Ground-state phase diagram of the lattice gas on the NbO net

The infinite NbO net consists of the integer points (x, y, z) with one or two odd coordinates, with metric R² = x² + y² + z². Each site has an occupation n = 0 or 1, and H = Σ V nᵢnⱼ + Σ W nᵢnⱼnₖ − Σ μ nᵢ, counting each pair once, with couplings labelled by symmetry class. W acts on every image of the equilateral triangle (1,0,0), (0,1,0), (0,0,1) (8/3 per site).

class | R² | example | pairs per site
1 | 1 | (1,0,0) to (1,1,0) | 2
2 | 2 | (1,0,0) to (0,1,0) | 4

Bound the ground-state energy per site, E₀, for all real V₁, V₂, W and μ.

With spatial averages θ = ⟨n⟩, P = ⟨nᵢnⱼ⟩ and T = ⟨nᵢnⱼnₖ⟩, the energy per site is E = −μθ + 2V₁P₁ + 4V₂P₂ + (8/3)WT. An inequality that holds in every state of a small cluster can be averaged over all the cluster's symmetry images. That makes it a linear constraint on these moments in any configuration, periodic or not. Below, a, b, c, … are the values on a cluster's sites, in order, and brackets give the classes of their pairs.

On the pair a (1,0,0), b (1,1,0) [in class 1], L₁ = ⟨(1−a)(1−b)⟩ = 1 − 2θ + P₁ ≥ 0.
On the equilateral triangle a (1,0,0), b (0,1,0), c (0,0,1) [all pairs in class 2; abc in T], ⟨ab(1−c) + ac(1−b) + bc(1−a)⟩ = 3P₂ − 3T, so L₂ = P₂ − T ≥ 0.
On (1,0,0), (0,1,0), (1,1,0) [ac, bc in class 1; ab in 2], the integer N = a+b−c has ⟨N⟩ = θ and ⟨N²⟩ = 3θ − 4P₁ + 2P₂, so N(N−1) ≥ 0 gives L₃ = θ − 2P₁ + P₂ ≥ 0.
On the sites of L₂, ⟨a(1−b)(1−c) + b(1−a)(1−c) + c(1−a)(1−b)⟩ = 3θ − 6P₂ + 3T, so L₄ = θ − 2P₂ + T ≥ 0.
On the sites of L₂, L₅ = ⟨(1−a)(1−b)(1−c)⟩ = 1 − 3θ + 3P₂ − T ≥ 0.
On the octahedron a (1,0,0), b (0,1,0), c (1,1,0), d (0,0,1), e (1,0,1), f (0,1,1), add these lines, whose means follow the arrows:
  −(a + b + c + d + e + f) → −6θ
  ac + ae + bc + bf + de + df → 6P₁
  abd + cef → 2T
Over 2⁶ states the least sum is −2, so L₆ = 1 − 3θ + 3P₁ + T ≥ 0.
On the sites of L₆, add:
  −2(a + b + c + d + e + f) → −12θ
  ac + ae + bc + bf + de + df → 6P₁
  ab + ad + bd + ce + cf + ef → 6P₂
  −(abd + cef) → −2T
Over 2⁶ states the least sum is −4, so L₇ = 2 − 6θ + 3P₁ + 3P₂ − T ≥ 0.

These, with the obvious P₁ ≥ 0 and T ≥ 0, enclose a polytope with 9 vertices. As E is linear, its least value at a vertex bounds E₀ from below.

vertex | k with Lₖ = 0 | θ | P₁ | P₂ | T | E
I | 1, 2, 3, 4, 5 | 1 | 1 | 1 | 1 | (6V₁ + 12V₂ + 8W − 3μ)/3
II | 1, 4, 5, 6, 7 | 2/3 | 1/3 | 1/3 | 0 | (2V₁ + 4V₂ − 2μ)/3
III | 2, 5, 6, 7 | 1/3 | 0 | 0 | 0 | −μ/3
IV | 2, 3, 4 | 0 | 0 | 0 | 0 | 0
V | 3, 4, 5 | 2/3 | 1/2 | 1/3 | 0 | (3V₁ + 4V₂ − 2μ)/3
VI | 1, 2, 5, 7 | 2/3 | 1/3 | 1/2 | 1/2 | (2V₁ + 6V₂ + 4W − 2μ)/3
VII | 1, 2, 4, 6, 7 | 1/2 | 0 | 1/2 | 1/2 | (12V₂ + 8W − 3μ)/6
VIII | 2, 3, 5 | 1/3 | 1/6 | 0 | 0 | (V₁ − μ)/3
IX | 4, 6 | 1/3 | 0 | 1/6 | 0 | (2V₂ − μ)/3

Periodic structures realize these:
I: the full lattice.
II: vacancies only where x + y ≡ 0 mod 2 (3-site cell, space group I4/mmm).
III: particles only where x + z ≡ 0 mod 2 (3-site cell, space group I4/mmm).
IV: the empty lattice.
V: vacancies only at (0,1,0), (0,1,1), with periods (2,0,0), (0,2,0), (0,0,2) (6-site cell, space group P4₂/mmc).
VI: vacancies only at (0,1,0), (0,0,1), with periods (2,0,0), (0,2,0), (0,0,2) (6-site cell, space group P4/mmm).
VII: particles only where x + y + z ≡ 0 mod 2 (6-site cell, space group Pm-3m).
VIII: particles only at (0,0,1), (1,0,1), with periods (2,0,0), (0,2,0), (0,0,2) (6-site cell, space group P4₂/mmc).
IX: particles only at (1,0,0), (0,0,1), with periods (2,0,0), (0,2,0), (0,0,2) (6-site cell, space group P4/mmm).

As all 9 are realized, the bound is always exact. A realized vertex is a ground state wherever no adjacent vertex (in brackets) is lower, for example:
VII: 12V₁ + 12V₂ + 8W ≥ 3μ (I), 4V₁ ≥ 4V₂ + 8W + μ (II), μ ≥ 12V₂ + 8W (III), 3μ ≥ 12V₂ + 8W (IV), 4V₁ ≥ μ (VI), μ ≥ 8V₂ + 8W (IX).
VIII: 5V₁ + 12V₂ + 8W ≥ 2μ (I), V₁ ≤ 0 (III), μ ≥ V₁ (IV), 2V₁ + 4V₂ ≥ μ (V).
IX: 2V₁ + 2V₂ ≥ μ (II), V₂ ≤ 0 (III), μ ≥ 2V₂ (IV), 8V₂ + 8W ≥ μ (VII).

The last table starts from the box in which each moment has its own range, and admits the Lₖ by cluster size. It counts the region's vertices and those that a structure realizes. The searches whose results were kept took 0.4 s, with candidate clusters and inequalities already listed.

inequalities | vertices | realized | relative volume
none | 16 | 2 | 216
up to 2 sites | 16 | 2 | 162
up to 3 sites | 10 | 7 | 1.13
up to 6 sites | 9 | 9 | 1.00